Sturmian bounds for HeH₃⁴⁺ as a piece of the face-centred cubic lattice

Nuclei 1–4, of charges 1, 2, 1, 1, are fixed at (0,0,0), (0,1,1), (1,1,2) and (2,2,2), in units of 1/√2. An electron in ℝ³, at distances r₁, …, r₄ from them, has H = −½Δ − 1/r₁ − 2/r₂ − 1/r₃ − 1/r₄ in atomic units. We enclose its ground energy E.

Bounds are rounded outwards (lower ones down, upper ones up), and the ratios Mv/v up for E's lower bound and down for its upper one. Gaps and percentages of −E come from the printed bounds.

The point group is C₁, and no two sites are equivalent. The table gives the distances Rᵢⱼ, the potential of the other charges Zⱼ, and ⟨H⟩ (rounded up) in each nucleus's own 1s orbital. Distances, overlaps and matrices are shown rounded, but used unrounded.
site | to 1 | to 2 | to 3 | to 4 | Σ Zⱼ/Rᵢⱼ | 1s energy
1 | 0 | 1 | 1.73 | 2.45 | 2.99 | −2.88
2 | 1 | 0 | 1 | 1.73 | 2.58 | −4.46
3 | 1.73 | 1 | 0 | 1 | 3.58 | −3.21
4 | 2.45 | 1.73 | 1 | 0 | 2.56 | −2.68
Site 2 gives E ≤ −4.46, and merging all 5 units of charge gives E ≥ −12.5.

In the inner product of −½Δ + k²/2, k/rᵢ = Σₙ Pᵢₙ/n, where Pᵢₙ projects on the n² Sturmians of shell n about site i (hydrogen orbitals, all with exponent k). So H ≥ −k²/2 exactly when K = Σ ZᵢPᵢₙ/n is at most k (Birman–Schwinger). Past shell N, replacing 1/n by 1/(N+1) raises K and gives a lower bound on E, while replacing it by 0 gives an upper bound. As Σₙ Pᵢₙ = 1, either leaves a finite matrix.

For N = 1, K ≤ 2.5 + ½Σ ZᵢPᵢ₁, and that sum's nonzero eigenvalues are those of Mᵢⱼ = S(Rᵢⱼ)Zⱼ, with the overlap S(R) = (1+kR)e^(−kR). For a positive v, the top one lies between the least and greatest (Mv)ᵢ/vᵢ (Collatz–Wielandt). At k = 3.6, S(1) = 0.126, S(1.73) = 0.014 and S(2.45) = 0.0015. Here are M and a v:
M | 1 | 2 | 3 | 4 | v | Mv/v
1 | 1 | 0.251 | 0.014 | 0.001 | 1 | 1.519
2 | 0.126 | 2 | 0.126 | 0.014 | 2 | 2.133
3 | 0.014 | 0.251 | 1 | 0.126 | 1 | 1.643
4 | 0.001 | 0.028 | 0.126 | 1 | 1 | 1.184
So K ≤ 2.5 + 2.133/2 ≤ 3.6, and E ≥ −6.48.
For the upper bound, K ≥ Σ ZᵢPᵢ₁. At k = 2.35, S(1) = 0.319, S(1.73) = 0.087 and S(2.45) = 0.021. Here are M and a v:
M | 1 | 2 | 3 | 4 | v | Mv/v
1 | 1 | 0.639 | 0.087 | 0.021 | 8 | 2.386
2 | 0.319 | 2 | 0.319 | 0.087 | 16 | 2.361
3 | 0.087 | 0.639 | 1 | 0.319 | 9 | 2.354
4 | 0.021 | 0.173 | 0.319 | 1 | 4 | 2.454
So K reaches 2.354 ≥ 2.35, and E ≤ −2.76125.

More shells, with k tuned, give these bounds in interval arithmetic.
N | functions | tail 5/(N+1) | lower | upper | gap/(−E) | time
1 | 4 | 5/2 | −6.25 | −2.78 | 76% | 40 ms
2 | 20 | 5/3 | −5.03 | −3.69 | 29% | 30 ms
3 | 56 | 5/4 | −4.76 | −4.25 | 11% | 40 ms
4 | 120 | 1 | −4.68 | −4.46 | 4.8% | 50 ms
6 | 364 | 5/7 | −4.632 | −4.564 | 1.5% | 0.2 s
8 | 816 | 5/9 | −4.619 | −4.587 | 0.70% | 1.2 s
10 | 1540 | 5/11 | −4.614 | −4.595 | 0.41% | 5.5 s
From N = 6 to 10 the gap falls like N^−2.5. The upper bound passes site 2's −4.46 by N = 6. An uncertified Ritz calculation in 217 Gaussians gives −4.607.

A cut only misprices the weight beyond it. Here, uncertified, are the N = 10 trial state's weights ⟨Pᵢₙ⟩ in percent, the Gaussians' ⟨1/rᵢ⟩ = −∂E/∂Zᵢ, and the same derivative of the N = 2 lower bound.
site | n=1 | 2 | 3 | 4 | 5 | 6 | n>6 | ⟨1/rᵢ⟩ | at N=2
1 | 11.9 | 33.7 | 34.4 | 10.6 | 3.6 | 1.6 | 4.2 | 0.987 | 1.17
2 | 80.9 | 16.0 | 2.1 | 0.6 | 0.1 | 0.1 | 0.2 | 2.02 | 2.54
3 | 20.2 | 37.0 | 27.1 | 7.3 | 3.2 | 1.4 | 3.8 | 1.13 | 1.22
4 | 2.3 | 11.3 | 27.5 | 28.4 | 12.7 | 5.8 | 12.0 | 0.644 | 0.928
So ⟨−½Δ⟩ ≈ −4.607 + 0.987 + 2×2.02 + 1.13 + 0.644 ≈ 2.2. Cutting only some sites from 8 shells to 2 drops the lower bound from −4.619 to −4.821 for {4} (4.4% of −E), −4.689 for {1} (1.5%), −4.679 for {3} (1.3%) and −4.626 for {2} (0.15%).

Changing the charge of {1}, at N = 8:
charge | E
0.25 | [−3.928, −3.900]
0.5 | [−4.149, −4.119]
0.75 | [−4.378, −4.347]
1 | [−4.619, −4.587]
1.25 | [−4.874, −4.840]
1.5 | [−5.148, −5.111]
E is concave in it, with slope −⟨1/r₁⟩. So the chords from 1 to 0.25 and 1.5 prove 0.87 ≤ ⟨1/r₁⟩ ≤ 1.13.